Finite-size gap criteria for a 6-state chain with a matrix-product ground state

On an infinite chain with the states |0⟩, |1⟩, |2⟩, |3⟩, |4⟩, |5⟩, Ω has amplitudes ⋯A(s₁)A(s₂)⋯, where
A(0) = [[0,2,0], [0,0,−1], [0,0,0]]
A(1) = [[1,0,0], [0,1,0], [0,0,2]]
A(2) = [[0,0,0], [0,0,0], [1,0,0]]
A(3) = [[3,0,0], [0,2,0], [0,0,−1]]
A(4) = [[0,0,1], [0,0,0], [0,0,0]]
A(5) = [[0,0,0], [3,0,0], [0,3,0]]
In H = Σhᵢ, each h projects 2 adjacent sites on the kernel of their density matrix in Ω. Bound the bulk gap Δ.

All bounds are rounded outwards (lower ones down, upper ones up). The percentage width comes from the printed bounds.

The entries of A(s₁)A(s₂) give the 2-site states that occur in Ω:
(1,1): 6|05⟩ + |11⟩ + 3|13⟩ + 3|31⟩ + 9|33⟩ + |42⟩
(1,2): 2|01⟩ + 4|03⟩ + 2|10⟩ + 6|30⟩ + 3|45⟩
(1,3): −2|00⟩ + |14⟩ + 3|34⟩ + 2|41⟩ − |43⟩
(2,1): −|02⟩ + 3|15⟩ + 6|35⟩ + 3|51⟩ + 9|53⟩
(2,2): −3|05⟩ + |11⟩ + 2|13⟩ + 2|31⟩ + 4|33⟩ + 6|50⟩
(2,3): −2|01⟩ + |03⟩ − |10⟩ − 2|30⟩ + 3|54⟩
(3,1): 2|12⟩ + |21⟩ + 3|23⟩ − |32⟩ + 9|55⟩
(3,2): 6|15⟩ + 2|20⟩ − 3|35⟩ + 3|51⟩ + 6|53⟩
(3,3): 4|11⟩ − 2|13⟩ + |24⟩ − 2|31⟩ + |33⟩ − 3|50⟩
They span 9 of 36 dimensions. Products of length 2 span all 3×3 matrices and 3 sites have exactly 9 zero-energy states. So on any longer stretch those differ only by their end indices, and Ω is the infinite chain's only one. The range of h is the orthogonal complement, spanned by these vectors:
|04⟩; |22⟩; |25⟩; |40⟩; |44⟩; |52⟩
|00⟩ + |41⟩; |14⟩ + |43⟩; |00⟩ − |14⟩ + |34⟩; |14⟩ − |41⟩ − |43⟩
|03⟩ + |10⟩ − 2|45⟩; |03⟩ − 2|10⟩ − |54⟩; 2|01⟩ + |10⟩ − |30⟩ + |54⟩; |01⟩ − |10⟩ + |30⟩ − 2|45⟩ + |54⟩
2|15⟩ + |35⟩ − |51⟩ − |53⟩; 3|20⟩ + |35⟩ + |51⟩ − |53⟩; 3|02⟩ + |15⟩ + |35⟩ + |51⟩ − |53⟩; 3|02⟩ − 2|51⟩ + |53⟩
|13⟩ − |31⟩; |05⟩ + |11⟩ − |33⟩ + 2|42⟩ + |50⟩; 2|05⟩ − |13⟩ − 2|31⟩ − 3|42⟩ + 2|50⟩; |05⟩ + |11⟩ − |13⟩ − 5|24⟩ − |31⟩ − |42⟩ + |50⟩; |05⟩ + 3|11⟩ + 2|13⟩ − 2|24⟩ + 2|31⟩ − 2|33⟩ − 3|42⟩
|21⟩ + |32⟩; |12⟩ + |21⟩ − |23⟩; |12⟩ − |21⟩ + |32⟩; |12⟩ + |21⟩ + 2|23⟩ − |55⟩

H² is H plus anticommutators, and only those of overlapping terms can be negative. Projectors obey {h₁,h₂} ≥ −c(h₁ + h₂), where c² is the largest eigenvalue x < 1 of h₁h₂. Its distinct blocks with such an x above 0:
On the 16 states connected to |000⟩ h₁ and h₂ have ranks 13 and 13; x = 0.311
On the 27 states connected to |001⟩ h₁ and h₂ have ranks 20 and 20; x = 0.332
On the 38 states connected to |002⟩ h₁ and h₂ have ranks 26 and 26; x = 0.741
On the 8 states connected to |004⟩ h₁ and h₂ have ranks 7 and 7; (361x − 1)(x − 1)⁶ = 0; x = 1/361
On the 33 states connected to |005⟩ h₁ and h₂ have ranks 23 and 23; x = 0.663
On the 33 states connected to |012⟩ h₁ and h₂ have ranks 23 and 23; x = 0.872
On the 16 states connected to |022⟩ h₁ and h₂ have ranks 13 and 13; x = 0.772
On the 27 states connected to |025⟩ h₁ and h₂ have ranks 20 and 20; x = 0.835
On the 8 states connected to |122⟩ h₁ and h₂ have ranks 7 and 7; (9216x − 1)(x − 1)⁶ = 0; x = 1/9216
So c ≤ 0.934: H² ≥ (1 − 2c)H has coefficient −0.868 and fails.

Finite-size criteria. Let εₘ be the least nonzero level of m consecutive terms. Here ε₃ ≥ 0.0660, so for weights wⱼ the translates of (Σwⱼhⱼ)² sum to at least ε₃(Σwⱼ)²H/3, by Cauchy–Schwarz. That sum counts the products of terms n apart with weight qₙ = Σwⱼwⱼ₊ₙ. Compared with q₁H², it lacks only products of commuting terms, which are ≥ 0, and h² = h bounds its excess.
Knabe's flat weights: w = (1, 1, 1), q = (3, 2, 1), so 2H² + H ≥ (3²/3)·0.0660H, which is empty unless ε₃ > 1/3.
Gosset and Mozgunov's j(m + 1 − j): w = (3, 4, 3), q = (34, 24, 9), so 24H² + 10H ≥ (10²/3)·0.0660H, which is empty unless ε₃ > 3/10.

The transfer map E(X) = ΣA(s)XA(s)ᵀ is [[10,4,1], [9,5,1], [1,9,5]] on X₁₁,X₂₂,X₃₃, [[7,−2], [9,0]] on X₁₂,X₂₃ (likewise transposed) and −1 on X₁₃ (likewise transposed). From (x + 1)²(x − 1)(x − 4)(x − 15)(x² − 7x + 18)² = 0 its top eigenvalue is λ = 15, with left eigenvector L = diag(13, 7, 2) and right R = diag(1, 1, 1). The next in modulus is 4.243e^(±0.19πi), so the correlation length is 0.792.

One site has density matrix [[59,0,0,0,0,0], [0,28,0,49,0,0], [0,0,2,0,0,0], [0,49,0,147,0,0], [0,0,0,0,13,0], [0,0,0,0,0,81]]/330. A single mode Σₓe^(ikx)(Oₓ − ⟨O⟩)Ω is orthogonal to Ω, so Δ is at most its energy f/S, where f and S are the Fourier sums over all x of ⟨O₀†HOₓ⟩ and of the connected Cₓ = ⟨O₀†Oₓ⟩. Cₓ and S come from unrounded values. The 9 best distinct bounds from the |s⟩⟨t|, with k the best multiple of π/2 or π/3 for each O:
O | ⟨O⟩ | C₀, C₁, C₂ | f | k | S | Δ ≤
|0⟩⟨4| | 0 | 13/330, 0, −13/4125 | 0.0354 − 0.00478 cos k | π/3 | 0.0458 | 0.721
|3⟩⟨0| | 0 | 59/330, 149/2475, 0.0205 | 0.102 + 0.0166 cos k | 0 | 0.350 | 0.339
|3⟩⟨1| | 49/330 | 0.0628, 0.00886, 0.00287 | 0.06874 − 0.006298 cos k | 0 | 0.08844 | 0.707
|3⟩⟨4| | 0 | 13/330, −13/1650, 13/24750 | 0.0297 − 0.0103 cos k | π | 13/231 | 0.711
|3⟩⟨5| | 0 | 27/110, 19/275, 92/4125 | 0.198 + 0.00495 cos k | 0 | 0.438 | 0.464
|5⟩⟨0| | 0 | 59/330, −7/275, 7/4125 | 0.1055 − 0.04542 cos k | 0 | 173/1320 | 0.459
|5⟩⟨1| | 0 | 14/165, 1/50, 71/8250 | 0.06345 − 0.008344 cos k | 0 | 0.1477 | 0.374
|5⟩⟨2| | 0 | 1/165, 0, −2/4125 | 0.005213 − 0.001328 cos k | π/3 | 0.007050 | 0.646
|5⟩⟨3| | 0 | 49/110, 19/275, 92/4125 | 0.286 − 0.106 cos k | 0 | 323/506 | 0.282
Optimizing a plane wave of one tensor B that replaces the A's on 1, 2 sites (45, 270 parameters, 0.2 s) gives Δ ≤ 0.0900, 0.0728 at k = 0.

The lower bounds from each length follow, but no length makes a finite-size criterion positive. A semidefinite program also finds a γ for which H² − γH splits into positive m-term pieces and positive distant products, so Δ ≥ γ.
m | largest matrix | εₘ ≥ | unknowns in the program | γ | seconds
2 | 38 | 0.0663 | 61 | fails (≈ −0.32) | 0.1
3 | 196 | 0.0660 | 2678 | 0.0474 | 9.6

So 0.0474 ≤ Δ ≤ 0.0728, a width of 35% of the upper bound.